A quantum dot of 21 unit cubes in four layers

Layer 1:
· · · ·
· · · ·
A · · ·
· · · ·

Layer 2:
· B C ·
· D E ·
F G H I
J K L ·

Layer 3:
· · M ·
N O P ·
Q R S ·
· · · ·

Layer 4:
· · · ·
· · · ·
T U · ·
· · · ·

Layers are stacked along z, with x to the right and y up the page. Bound the lowest eigenvalue λ of the continuum −∇² in the union of A to U, with ψ = 0 on its surface. Where is the coarse lower bound's slack?

Bounds are rounded outwards (lower ones down, upper ones up). Gaps come from the printed bounds.

Enlarging the dot lowers λ, so the enclosing 4×4×4 box gives λ ≥ π²(1/16 + 1/16 + 1/16) ≥ 1.850. The ball of the same volume 21, with a radius just under 1.7115, lies lower too (Faber–Krahn), so λ ≥ π²/1.7115² ≥ 3.369. Along a wall-to-wall chord of length ℓ, the kinetic energy is at least π²/ℓ² per unit probability. Summed over the axis-parallel chords through a point, 1/ℓ² is 1/16 + 1/16 + 1/9 = 17/72 in G; 1/16 + 1/16 + 1/4 = 3/8 in F and H; 1/16 + 1/9 + 1/4 = 61/144 in Q; 1/9 + 1/9 + 1/4 = 17/36 in P, R and S; 1/16 + 1/4 + 1/4 = 9/16 in C, D and E; 1/9 + 1/4 + 1/4 = 11/18 in O; and no less in A, B, I, J, K, L, M, N, T and U. So λ ≥ 17π²/72 ≥ 2.330.

A plane section, which costs at least its own lowest level (certified separately), can replace two of the chords. Each cube then pays for its section and for the chord normal to it.

normal | sections and their lower bounds | a cheapest cube | λ ≥
x | CEHLMPS 3.49; BDGKORU 4.30; AFJNQT 7.26; I 19.73 | H: 3.49 + π²/16 | 4.10
y | AFGHIQRSTU 2.65; DENOP 4.69; BCM 9.58; JKL 10.96 | G: 2.65 + π²/16 | 3.26
z | BCDEFGHIJKL 2.39; MNOPQRS 3.47; TU 12.33; A 19.73 | F: 2.39 + π²/16 | 3.00

The inscribed 2×2×2 box DEGHOPRS gives λ ≤ 3π²/4 ≤ 7.403. A better trial state mixes the normalized ground states of four boxes, each extended by zero: u₁ on DEGHOPRS (2×2×2, level 7.403), u₂ on FGHJKL (3×2×1, level 13.44), u₃ on FGQRTU (2×1×3, level 13.44) and u₄ on NOPQRS (3×2×1, level 13.44). Where they overlap, (∫uᵢuⱼ, ∫∇uᵢ·∇uⱼ) is (0.154, 0.170) for u₁u₂ and u₁u₃; (0.486, 2.94) for u₁u₄; (0.174, 0.812) for u₂u₃; (0.348, 1.63) for u₃u₄. These are rounded to the safe side, and ψ = 10u₁ + 2u₂ + 2u₃ + u₄ has ∫ψ² ≥ 133.824 and ∫|∇ψ|² ≤ 946.676, so λ ≤ 7.075.

Hersch's method gives each shared face its own number p, and adds p∫ψ² over that face to the energy on one side and −p∫ψ² on the other, which changes nothing in total. Each cube then separates into intervals with these Robin coefficients at their ends (∞ at walls), and λ is at least the lowest cube's level. The table gives each interval's two coefficients and its ground state, with rounded constants and coordinates measured within the cube, and adds up the exact levels, each rounded down.

cube | x ends: ground state | y | z | level ≥
A | (∞, ∞): sin(πx) | (∞, ∞): sin(πy) | (∞, −3.7): sinh(3.70z) | 9.86 + 9.86 − 13.66 = 6.06
B | (∞, −0.7): sin(0.921x) | (−2.3, ∞): sinh(2.25(1−y)) | (∞, ∞): sin(πz) | 0.84 − 5.06 + 9.86 = 5.64
C | (0.7, ∞): sin(1.92(1−x)) | (−1.5, ∞): sinh(1.29(1−y)) | (∞, 0.8): sin(1.96z) | 3.68 − 1.66 + 3.83 = 5.85
D | (∞, 0.2): sin(1.69x) | (−0.3, 2.3): sin(0.877(1−y) + 0.36) | (∞, −0.2): sin(1.43z) | 2.85 + 0.76 + 2.05 = 5.66
E | (−0.2, ∞): sin(1.43(1−x)) | (0, 1.5): cos(0.988y) | (∞, 0.1): sin(1.63z) | 2.05 + 0.97 + 2.66 = 5.68
F | (∞, −1.3): sinh(0.978x) | (2.4, ∞): sin(2.36(1−y)) | (3.7, −0.2): sin(1.10z + 0.29) | −0.96 + 5.58 + 1.21 = 5.83
G | (1.3, 0.2): cos(1.07x − 0.88) | (2.2, 0.3): sin(1.28y + 0.53) | (∞, 0.2): sin(1.69z) | 1.14 + 1.62 + 2.85 = 5.61
H | (−0.2, 3.7): sin(1.10(1−x) + 0.29) | (2.5, 0): cos(1.14(1−y)) | (∞, 0.4): sin(1.79z) | 1.21 + 1.30 + 3.20 = 5.71
I | (−3.7, ∞): sinh(3.70(1−x)) | (∞, ∞): sin(πy) | (∞, ∞): sin(πz) | −13.66 + 9.86 + 9.86 = 6.06
J | (∞, −0.4): sin(1.26x) | (∞, −2.4): sinh(2.36y) | (∞, ∞): sin(πz) | 1.59 − 5.56 + 9.86 = 5.89
K | (0.4, 0.2): cos(0.750x − 0.49) | (∞, −2.2): sinh(2.14y) | (∞, ∞): sin(πz) | 0.56 − 4.58 + 9.86 = 5.84
L | (−0.2, ∞): sin(1.43(1−x)) | (∞, −2.5): sinh(2.46y) | (∞, ∞): sin(πz) | 2.05 − 6.08 + 9.86 = 5.83
M | (∞, ∞): sin(πx) | (−2.2, ∞): sinh(2.14(1−y)) | (−0.8, ∞): sin(0.759(1−z)) | 9.86 − 4.58 + 0.57 = 5.85
N | (∞, −1.8): sinh(1.68x) | (−1.4, ∞): sinh(1.14(1−y)) | (∞, ∞): sin(πz) | −2.82 − 1.31 + 9.86 = 5.73
O | (1.8, 0.1): sin(1.11x + 0.55) | (−0.4, ∞): sin(1.26(1−y)) | (0.2, ∞): sin(1.69(1−z)) | 1.22 + 1.59 + 2.85 = 5.66
P | (−0.1, ∞): sin(1.50(1−x)) | (−0.1, 2.2): sin(1.03(1−y) + 0.44) | (−0.1, ∞): sin(1.50(1−z)) | 2.26 + 1.07 + 2.26 = 5.59
Q | (∞, −1.1): sinh(0.553x) | (∞, 1.4): sin(2.15y) | (0.2, 2): sin(1.20(1−z) + 0.54) | −0.31 + 4.61 + 1.43 = 5.73
R | (1.1, 0.5): cos(1.16x − 0.76) | (∞, 0.4): sin(1.79y) | (−0.2, 2.9): sin(1.04(1−z) + 0.34) | 1.35 + 3.20 + 1.07 = 5.62
S | (−0.5, ∞): sin(1.17(1−x)) | (∞, 0.1): sin(1.63y) | (−0.4, ∞): sin(1.26(1−z)) | 1.35 + 2.66 + 1.59 = 5.60
T | (∞, −1.1): sinh(0.553x) | (∞, ∞): sin(πy) | (−2, ∞): sinh(1.92(1−z)) | −0.31 + 9.86 − 3.67 = 5.88
U | (1.1, ∞): sin(2.06(1−x)) | (∞, ∞): sin(πy) | (−2.9, ∞): sinh(2.88(1−z)) | 4.24 + 9.86 − 8.31 = 5.79

Hence λ ≥ 5.59, set by P, which beats the planes' 4.10. Subdividing tightens this. Each row below uses the optimal p on its grid for the lower bound, and Rayleigh–Ritz with piecewise triquadratic functions for the upper one. Graded parts grow as 1:3:5 from both ends.

parts per side | numbers p | functions | lower | upper | gap/upper | time
1 | 32 | 67 | 5.67 | 6.39 | 11% | 10 ms
2 equal | 380 | 895 | 5.87 | 6.27 | 6.4% | 70 ms
4 equal | 3536 | 8863 | 6.03 | 6.23 | 3.2% | 1.1 s
4 graded | 3536 | 8863 | 6.08 | 6.21 | 2.1% | 1.3 s
6 graded | 12492 | 31967 | 6.135 | 6.201 | 1.1% | 13 s

With undivided cubes, the best p makes all 21 levels equal, and their Lagrange multipliers act as probabilities. On the best trial state the 21 inequalities have a total slack of 6.201 − 5.67 ≈ 0.53. The shares, uncertified, are:

cube | multiplier | trial probability | slack
R | 16.8% | 15.7% | 15.7%
G | 15.0% | 15.0% | 21.9%
O | 12.5% | 12.2% | 11.6%
D | 10.8% | 11.4% | 9.2%
E | 9.3% | 10.7% | 2.7%
H | 9.2% | 10.5% | 11.1%
P | 8.4% | 9.5% | 5.7%
S | 6.7% | 8.4% | 2.1%
Q | 3.1% | 1.9% | 4.3%
F | 2.2% | 1.2% | 5.2%
C | 1.0% | 0.7% | 1.6%
N | 1.1% | 0.6% | 1.7%
K | 1.0% | 0.6% | 1.4%
B | 0.5% | 0.4% | 1.2%
M | 0.5% | 0.3% | 1.1%
L | 0.5% | 0.3% | 0.8%
U | 0.6% | 0.3% | 1.5%
I | 0.2% | 0.1% | 0.7%
the other three together | 0.6% | 0.2% | 0.5%